Quantum Max Cut on a graph with 11 vertices and 21 edges

On 11 qubits, hᵢⱼ = (1 − SWAPᵢⱼ)/2 projects on a singlet. Bound the top eigenvalue λ of Σ hᵢⱼ over the 21 edges 1–2, 1–5, 1–11, 2–3, 2–7, 3–4, 3–10, 4–5, 4–8, 4–9, 5–6, 5–9, 6–7, 6–9, 6–10, 7–8, 8–9, 8–11, 9–10, 9–11, 10–11.

Bounds are rounded outwards (lower ones down, upper ones up). Percentages come from the printed bounds, and the share of λ that the matching achieves is rounded down.

Any state's score bounds λ from below. A maximum cut, {1,4,7,9,10} | {2,3,5,6,8,11}, misses 2–3, 4–9, 5–6, 8–11, 9–10, and scores 16/2 as a product state. Singlets on the matching 1–11, 3–10, 4–9, 5–6, 7–8 leave 1/4 on the other edges, and score 5 + 16/4 = 9.

From above, a star of d edges has Σh ≤ (d+1)/2, so the positive parts of 2⟨h⟩ − 1 form a fractional matching. Its dual, yᵢ + yⱼ ≥ 1 with y = 1/2 on every vertex, gives λ ≤ (21 + 5.5)/2 = 13.25.

Squares of Hermitian operators are nonnegative, and expand by h² = h and {hᵢⱼ, hᵢₖ} = (hᵢⱼ + hᵢₖ − hⱼₖ)/2. Images are under the 12 symmetries generated by (1 7)(5 8)(6 11) and (1 3)(4 5)(6 8)(10 11).
  (2 − (h₁,₂ + h₁,₅ + h₁,₁₁))² = 4 − 2(h₁,₂ + h₁,₅ + h₁,₁₁) − 0.5(h₂,₅ + h₂,₁₁ + h₅,₁₁), weight 60, 3 images
  (2 − (h₁,₂ + h₂,₃ + h₂,₇))² = 4 − 2(h₁,₂ + h₂,₃ + h₂,₇) − 0.5(h₁,₃ + h₁,₇ + h₃,₇), weight 39
  (7 − 3(h₁,₅ + h₄,₅ + h₅,₆ + h₅,₉))² = 49 − 19.5(h₁,₅ + h₄,₅ + h₅,₆ + h₅,₉) − 4.5(h₁,₄ + h₁,₆ + h₁,₉ + h₄,₆ + h₄,₉ + h₆,₉), weight 4, 6 images
  (3 − 2(h₄,₅ + h₄,₉ + h₅,₉))² = 9 − 6(h₄,₅ + h₄,₉ + h₅,₉), weight 7, 6 images
The weighted sum is ≥ 0, with constant 3×60×4 + 39×4 + 6×4×49 + 6×7×9 = 2430. Dropping non-edges, each coefficient of −h should reach 198:
  1–2, 2–3, 2–7: 60×2 + 39×2 = 198
  1–5, 1–11, 3–4, 3–10, 6–7, 7–8: 60×2 + 4×19.5 = 198
  4–5, 4–8, 5–6, 6–10, 8–11, 10–11: 2×4×19.5 + 7×6 = 198
  4–9, 5–9, 6–9, 8–9, 9–10, 9–11: 2×4×4.5 + 4×19.5 + 2×7×6 = 198
So λ ≤ 2430/198 < 12.2728.

Diagonalization certifies 10.5568 ≤ λ ≤ 10.5569. Measured from the lower end, the stars are 26% off and these squares 16%. At level k of a hierarchy, a semidefinite program finds the best sum of squares of degree-k polynomials in Paulis or swaps:
  Pauli level 1 (11 moments): λ ≤ 14.2501, 35% off
  swap level 1 (119 moments): λ ≤ 11.3036, 7.1% off
  Pauli level 2 (119 moments, 0.1 s): λ ≤ 10.9884, 4.1% off
  swap level 1 plus products of two edges (543 moments, 2 s): λ ≤ 10.6182, 0.58% off

Uncertified ⟨h⟩ at swap level 1 (in brackets, the top eigenstate), for one edge of each symmetry class: 0.61 (0.62) on 1–2, 0.61 (0.47) on 1–5, 0.54 (0.57) on 4–5, 0.43 (0.42) on 4–9. The relaxation puts 17.836 on the 55 pairs within {1…11}, where a total spin ≥ 1/2 allows (11 − 1)(11 + 3)/8 = 17.5. That constraint alone gives 11.1317, closing 23% of the gap.

Total spin 11/2 scores 0. For each lower total spin S, the top eigenvalue, and its bound from swap level 1 with ⟨hS²⟩ = S(S+1)⟨h⟩ imposed:
  S = 9/2, irrep [10,1], dimension 11 − 1 = 10: x/2 ≈ 3.637, where x³ − 14x² + 58x − 66 = 0; bound 3.646
  S = 7/2, irrep [9,2], dimension 55 − 11 = 44: 6.146; bound 6.481
  S = 5/2, irrep [8,3], dimension 165 − 55 = 110: 8.252; bound 8.704
  S = 3/2, irrep [7,4], dimension 330 − 165 = 165: 9.904; bound 10.230
  S = 1/2, irrep [6,5], dimension 462 − 330 = 132: 10.557; bound 11.132
Only S = 1/2 has a bound reaching λ.

By the printed squares alone, the matching achieves 9/12.2728 ≥ 73.3% of λ.